Cutting an acyclic C₁₃H₁₅ anion into fragments: lower bounds in the extended Hubbard model

The neutral parent is C₁₃H₁₅, with the SMILES [CH2]C(=C)C=CC=C(C=C)C(=C)C=C. Its 13 carbons, numbered in that order, have one π orbital each, and the 12 bonds are 1–2–3, 4–5–6–7–8–9, 10–11, 12–13, 2–4, 7–10 and 10–12. The Hamiltonian is H = −t Σ hᵢⱼ + U Σ nᵢ↑nᵢ↓ + V Σ (nᵢ − 1)(nⱼ − 1), where hᵢⱼ = Σσ (c†ᵢσ cⱼσ + h.c.) hops along a bond. Here t = 1, U = 8 and V = 1 on the bonds, so energies are in units of t.

We bound E₀, the lowest energy of this finite lattice model with 14 π electrons, using interacting pieces of at most six atoms.

Bounds are rounded outwards (lower ones down, upper ones up, after a tiny safety margin that can shift even round values). Gaps and percentages come from the printed numbers.

From above, the best determinant found, with Sᶻ = 1, gives 3.584 and a matrix-product state of bond dimension 200 gives E₀ ≤ 2.000, with a hopping energy of −9.23. For a lower bound, put xᵢ = nᵢ − 1 and qᵢ = xᵢ²/2. Since Σxᵢ = 1, the on-site terms equal 8Σqᵢ + 4, and any multiple μ(Σxᵢ − 1) can be subtracted. If H is cut into pieces, E₀ is at least the sum of their lowest eigenvalues, each taken over all electron numbers N and spins S (Anderson's bound).

Start with the bonds. Each term is shared equally among those of the 12 pieces that contain it. Here μ = 3.6, which leaves a constant of 7.6. Like pieces share a row.

piece | how many | N, S | energy ≥
−h₁₂ + 8q₁ + (8/3)q₂ − 3.6x₁ − 1.2x₂ + x₁x₂ | 3 | 2, 0 | −0.954
−h₂₄ + (8/3)q₂ + 4q₄ − 1.2x₂ − 1.8x₄ + x₂x₄ | 4 | 2, 0 | −1.175
−h₄₅ + 4(q₄ + q₅) − 1.8(x₄ + x₅) + x₄x₅ | 2 | 2, 0 | −1.001
−h₇,₁₀ + (8/3)(q₇ + q₁₀) − 1.2(x₇ + x₁₀) + x₇x₁₀ | 1 | 2, 0 | −1.334
−h₈₉ + 4q₈ + 8q₉ − 1.8x₈ − 3.6x₉ + x₈x₉ | 2 | 2, 0 | −0.769

So E₀ ≥ 7.6 − 3×0.954 − 4×1.175 − 2×1.001 − 1.334 − 2×0.769 = −4.836. The pieces' ground states disagree: ⟨q₈⟩ is 0.070 in {8, 9} but 0.131 in {7, 8} (the symmetry-averaged trial state has 0.081). Moving a little of a term to the piece where it contributes the higher energy raises the sum.

The next table tunes the shares, then adds a free-electron piece that spans the whole graph (its minimum is −Σ|one-electron levels|), and then lets overlapping pieces trade terms Sᵢ·Sⱼ, xᵢxⱼ and longer hops that cancel in the sum. Each entry has its own tuned μ. A piece that lies inside a larger one is dropped.

pieces | how many | atoms in each | equal | tuned | free piece | trades | gap/hopping energy | seconds
bonds | 12 | 2 | −4.779 | −4.576 | −2.935 | −2.935 | 53% | 2.6
stars (an atom and its neighbours) | 8 | 3–4 | 0.121 | 0.945 | 0.945 | 0.949 | 11% | 5.6
connected triples | 14 | 3 | −0.897 | 0.050 | 0.050 | 0.077 | 21% | 5.4
connected sets of four | 17 | 4 | −0.504 | 1.166 | 1.166 | 1.251 | 8.1% | 20
bonds with all their neighbours | 7 | 4–6 | 0.278 | 1.505 | 1.505 | 1.562 | 4.7% | 25

For the bonds with all their neighbours, the three steps remove 71%, 0% and 3% of the equal shares' gap.

Here is a whole certificate on the bonds with all their neighbours, with the shares from the column “tuned” rounded. Here μ = 2.69, which leaves a constant of 6.69. A piece's slack is its mean in the trial state less its bound.

piece | copies | N, S | energy ≥ | slack
−(h₁₂ + h₂₃ + h₂₄) − 0.4h₄₅ + 8(q₁ + q₂ + q₃) + 5.73q₄ + 1.75q₅ − 2.69(x₁ + x₂ + x₃) − 1.91x₄ − 0.69x₅ + x₁x₂ + x₂x₃ + x₂x₄ + 0.56x₄x₅ | 1 | 6, 1 | −1.294 | 0.084
0.01(q₄ + q₅) | 1 | 2, 0 or 2, 1 | −0.001 | 0.003
−0.6h₄₅ − h₅₆ − 0.5h₆₇ + 2.26q₄ + 6.24q₅ + 5.98q₆ + 1.21q₇ − 0.78x₄ − 2x₅ − 2.02x₆ − 0.45x₇ + 0.44x₄x₅ + x₅x₆ + 0.17x₆x₇ | 1 | 5, 1/2 | −1.066 | 0.166
0.01(q₆ + q₇) | 1 | 2, 0 or 2, 1 | −0.001 | 0.004
−0.46h₆₇ − 0.97h₇₈ − 0.37h₇,₁₀ − h₈₉ + 1.86q₆ + 4.95q₇ + 7.87q₈ + 8q₉ + 1.24q₁₀ − 0.62x₆ − 1.7x₇ − 2.65x₈ − 2.69x₉ − 0.39x₁₀ + 0.77x₆x₇ + 0.92x₇x₈ + 0.7x₇x₁₀ + x₈x₉ | 1 | 5, 1/2 | −1.268 | 0.156
−0.04h₆₇ − 0.03(h₇₈ + h₁₀,₁₂) − 0.08h₇,₁₀ − 0.07h₁₀,₁₁ + 0.15q₆ + 0.43q₇ + 0.13q₈ + 0.47q₁₀ + 0.55q₁₁ + 0.07q₁₂ − 0.05x₆ − 0.15x₇ − 0.04x₈ − 0.17x₁₀ − 0.18x₁₁ − 0.02x₁₂ + 0.06x₆x₇ + 0.08x₇x₈ + 0.09x₇x₁₀ + 0.04x₁₀x₁₁ − 0.01x₁₀x₁₂ | 1 | 7, 1/2 | −0.115 | 0.019
−0.55h₇,₁₀ − 0.93h₁₀,₁₁ − 0.97h₁₀,₁₂ − h₁₂,₁₃ + 1.4q₇ + 6.29q₁₀ + 7.45q₁₁ + 7.93q₁₂ + 8q₁₃ − 0.39x₇ − 2.13x₁₀ − 2.51x₁₁ − 2.67x₁₂ − 2.69x₁₃ + 0.21x₇x₁₀ + 0.96x₁₀x₁₁ + 1.01x₁₀x₁₂ + x₁₂x₁₃ | 1 | 6, 0 | −1.455 | 0.077

So E₀ ≥ 6.69 − 1.294 − 0.001 − 1.066 − 0.001 − 1.268 − 0.115 − 1.455 = 1.490. The slacks add up to 0.509, which is this certificate's gap up to rounding, and 33% of that lies in the piece on {4, 5, 6, 7}. The best entry in the table of all the cuts gives 1.562 ≤ E₀ ≤ 2.000.